Squares of differential operators for a quartic dispersion

(a) On the line, with p = −i d/dx, let H = p⁴ + 4px²p − (1/2)p² + 2x². Enclose E₀, the infimum of ⟨H⟩.
(b) As in (a), with H = p⁴ + 4px²p − (1/2)p² + 3x².
(c) As in (a), with H = p⁴ + 4px²p − (1/2)p² + 6x².

Bounds are rounded outwards (lower ones down, upper ones up). Gaps and percentages come from the rounded numbers as printed.

(a) H is real, so take ψ real. Products are reduced by parts: ∫fψψ′ = −½∫f′ψ², ∫fψ′ψ″ = −½∫f′ψ′² and ∫fψψ″ = ∫(½f″ψ² − fψ′²).

The squares
  ‖ψ″ + (5/6)ψ‖² = ⟨p⁴ − (5/3)p² + 25/36⟩
  4‖xψ′‖² = ⟨4px²p⟩
  (7/6)‖ψ′ + (9/7)xψ‖² = ⟨(7/6)p² + (27/14)x² − 3/2⟩
  (1/14)‖xψ‖² = ⟨(1/14)x²⟩
add up to ⟨H − 29/36⟩, so E₀ ≥ 29/36 > 0.80.

Mixing xψ′ into the squares does better:
  ‖ψ″ + 2xψ′ + (3/2)ψ‖² = ⟨p⁴ + 4px²p − 5p² − 3/4⟩
  (9/2)‖ψ′ + (2/3)xψ‖² = ⟨(9/2)p² + 2x² − 3⟩
These add up to ⟨H − 15/4⟩, so E₀ ≥ 15/4 = 3.75.

The state e^(−x²/2) has ⟨p⁴⟩ = 3/4, ⟨px²p⟩ = 3/4, ⟨p²⟩ = 1/2 and ⟨x²⟩ = 1/2, so E₀ ≤ 3/4 + 3 − 1/4 + 1 = 9/2 = 4.5.

So 3.75 ≤ E₀ ≤ 4.50, a gap of 33% of the height above the least value of H's Weyl symbol (2.30). Numerically (uncertified) E₀ ≈ 4.237. On the same scale the lower bounds 0.80 and 3.75 miss it by 149% and 21%, and the upper by 11%.

(b) The squares
  ‖ψ″ + (4/5)ψ‖² = ⟨p⁴ − (8/5)p² + 16/25⟩
  4‖xψ′‖² = ⟨4px²p⟩
  (11/10)‖ψ′ + (18/11)xψ‖² = ⟨(11/10)p² + (162/55)x² − 9/5⟩
  (3/55)‖xψ‖² = ⟨(3/55)x²⟩
add up to ⟨H − 29/25⟩, so E₀ ≥ 29/25 = 1.16.

Mixing xψ′ into the squares does better:
  ‖ψ″ + 2xψ′ + (4/3)ψ‖² = ⟨p⁴ + 4px²p − (14/3)p² − 8/9⟩
  (25/6)‖ψ′ + (21/25)xψ‖² = ⟨(25/6)p² + (147/50)x² − 7/2⟩
  (3/50)‖xψ‖² = ⟨(3/50)x²⟩
These add up to ⟨H − 79/18⟩, so E₀ ≥ 79/18 > 4.38.

The state e^(−x²/2) has ⟨p⁴⟩ = 3/4, ⟨px²p⟩ = 3/4, ⟨p²⟩ = 1/2 and ⟨x²⟩ = 1/2, so E₀ ≤ 3/4 + 3 − 1/4 + 3/2 = 5.

So 4.38 ≤ E₀ ≤ 5.00, a gap of 22% of the height above the least value of H's Weyl symbol (2.87). Numerically (uncertified) E₀ ≈ 4.807. On the same scale the lower bounds 1.16 and 4.38 miss it by 127% and 15%, and the upper by 6.7%.

(c) The squares
  ‖ψ″ + ψ‖² = ⟨p⁴ − 2p² + 1⟩
  4‖xψ′‖² = ⟨4px²p⟩
  (3/2)‖ψ′ + 2xψ‖² = ⟨(3/2)p² + 6x² − 3⟩
add up to ⟨H − 2⟩, so E₀ ≥ 2.

Mixing xψ′ into the squares does better:
  ‖ψ″ + 2xψ′ + (5/3)ψ‖² = ⟨p⁴ + 4px²p − (16/3)p² − 5/9⟩
  (29/6)‖ψ′ + (32/29)xψ‖² = ⟨(29/6)p² + (512/87)x² − 16/3⟩
  (10/87)‖xψ‖² = ⟨(10/87)x²⟩
These add up to ⟨H − 53/9⟩, so E₀ ≥ 53/9 > 5.88.

The state e^(−3x²/4) has ⟨p⁴⟩ = 27/16, ⟨px²p⟩ = 3/4, ⟨p²⟩ = 3/4 and ⟨x²⟩ = 1/3, so E₀ ≤ 27/16 + 3 − 3/8 + 2 = 101/16 < 6.32.

So 5.88 ≤ E₀ ≤ 6.32, a gap of 10% of the height above the least value of H's Weyl symbol (4.23). Numerically (uncertified) E₀ ≈ 6.163. On the same scale the lower bounds 2.00 and 5.88 miss it by 98% and 6.7%, and the upper by 3.7%.